Closed-walk bounds for the Γ-matrix Kitaev model on a five-coordinated trigonal net, K = (3, 2, 3)

Spins 3/2, each with five anticommuting Hermitian matrices Γ that square to 1, sit on an infinite five-coordinated trigonal net. Its 3D cell has six sites (A1 to A6), and A5(−1,0,0) is A5 shifted by (−1,0,0) cells. Each cell's 15 bonds form three symmetry classes:
class 1, K₁ = 3: A1–A5(−1,0,0), A2–A4(0,0,−1), A3–A6(−1,1,1) (making dimers)
class 2, K₂ = 2: A1–A3, A1–A4, A2–A5, A2–A6, A3–A4, A5–A6 (making triangles)
class 3, K₃ = 3: A1–A2, A1–A6(−1,1,0), A2–A3(0,−1,−1), A3–A5(−1,1,0), A4–A5, A4–A6(0,1,1) (making hexagons)
A site uses a different Γ for each of its bonds in H = Σ K ΓᵢΓⱼ. Bound the ground-state energy per site, e, without assuming a flux sector.

Bounds are rounded outwards (lower ones down, upper ones up). Gaps come from the printed bounds.

Kitaev's mapping turns H into free Majorana fermions with conserved bond signs uᵢⱼ = −uⱼᵢ = ±1. For the best signs, e = −⟨|ε|⟩/2, averaged over the eigenvalues ε of Mᵢⱼ = iKuᵢⱼ. Row sums show |ε| ≤ 13. The moments μₙ = ⟨εⁿ⟩ count closed walks, and odd loops cancel against their reverses. Let w₁, w₂, w₃, w₄ be the mean product of iu around these loops, from −1 (π flux) to 1:
w₁: A1–A2–A5–A4, three squares a cell
w₂: A1–A3–A4–A2(0,0,1)–A3(0,−1,0)–A5(−1,0,0), six hexagons a cell
w₃: A1–A2–A3(0,−1,−1)–A5(−1,0,−1)–A4(−1,0,−1)–A6(−1,1,0), one hexagon a cell
w₄: A1–A2–A6–A5–A4–A3, three hexagons a cell
With ΣK² = 35 at A1,
  μ₂ = 35
  μ₄ = 2175 + 144w₁
  μ₆ = 161127 + 24624w₁ + 3888w₂ + 1458w₃ + 864w₄
  μ₈ = 13047615 + 3221856w₁ + 839808w₂ + 303264w₃ + 193536w₄ + 787968v
where −1 ≤ v ≤ 1 averages the 132 further loops a cell that 8 steps can trace.

Cauchy–Schwarz gives e ≥ −√μ₂/2 ≥ −2.9581. An even polynomial that touches t = |ε| from above at 4 and 9 uses more:
  265680 + 26365t² − 230t⁴ + t⁶ − 158184t = (t − 4)²(t − 9)²(205 + 26t + t²) ≥ 0.
Averaging gives 158184⟨|ε|⟩ ≤ 849332 − 8496w₁ + 3888w₂ + 1458w₃ + 864w₄, which is at most 864038, at w₁ = −1, w₂ = 1, w₃ = 1 and w₄ = 1. So e ≥ −432019/158184 > −2.7312.

For a trial sector, take u = 1 along each bond as listed, but −1 on A2–A4(0,0,−1) and A4–A5, repeated in every cell. Then w₁ = −1, w₂ = 1/3, w₃ = 1 and w₄ = 1, and this sector has μ₄ = 2031 and μ₆ = 140121. Hölder's inequality gives e ≤ −√(μ₂³/μ₄)/2 ≤ −2.2972, and polynomials under |ε| of degree 8 and 32 give −2.5455 and −2.6617. An uncertified band sum is −2.6670.

Any even polynomial above |ε| on [0, 13] bounds e from below once every loop is given its worst flux. A linear program picks one of each degree, and Sturm's theorem checks it. The last two columns describe the uncertified optimum, and like the gap they use the loop relations.
degree | loop types | e ≥ | with loop relations | relative gap to −2.6617 | touches at t | w₁, w₂, w₃, w₄
2 | 0 | −2.9581 | −2.9581 | 11% | 5.9 | –
4 | 1 | −2.8555 | −2.8555 | 7.3% | 5.4, 13.0 | −1
6 | 4 | −2.7289 | −2.7289 | 2.5% | 3.8, 8.6 | −1, 1, 1, 1
8 | 21 | −2.7289 | −2.7086 | 1.8% | 3.5, 8.3, 13.0 | −1, 0.33, 1, 1
10 | 109 | −2.7289 | −2.6872 | 0.96% | 2.9, 6.6, 9.0 | −1, 0.33, 1, 1
The 1256 loop relations at degree 10 are among the linear inequalities that follow when two loops' signs fix that of a third.

The best lower bound is the table's entry for degree 10 with loop relations, from a separate polynomial that isn't printed. So −2.6872 ≤ e ≤ −2.6617. At degree 10 with the loop relations, w₁ ≥ 0.06 would force e ≥ −2.6613, so over 47% of those squares have π flux. The 0.0255 between the bounds is too wide for this energy argument to fix the sign of w₁, w₂ or w₃. Only w₁, w₂ and w₃ were tested in this way.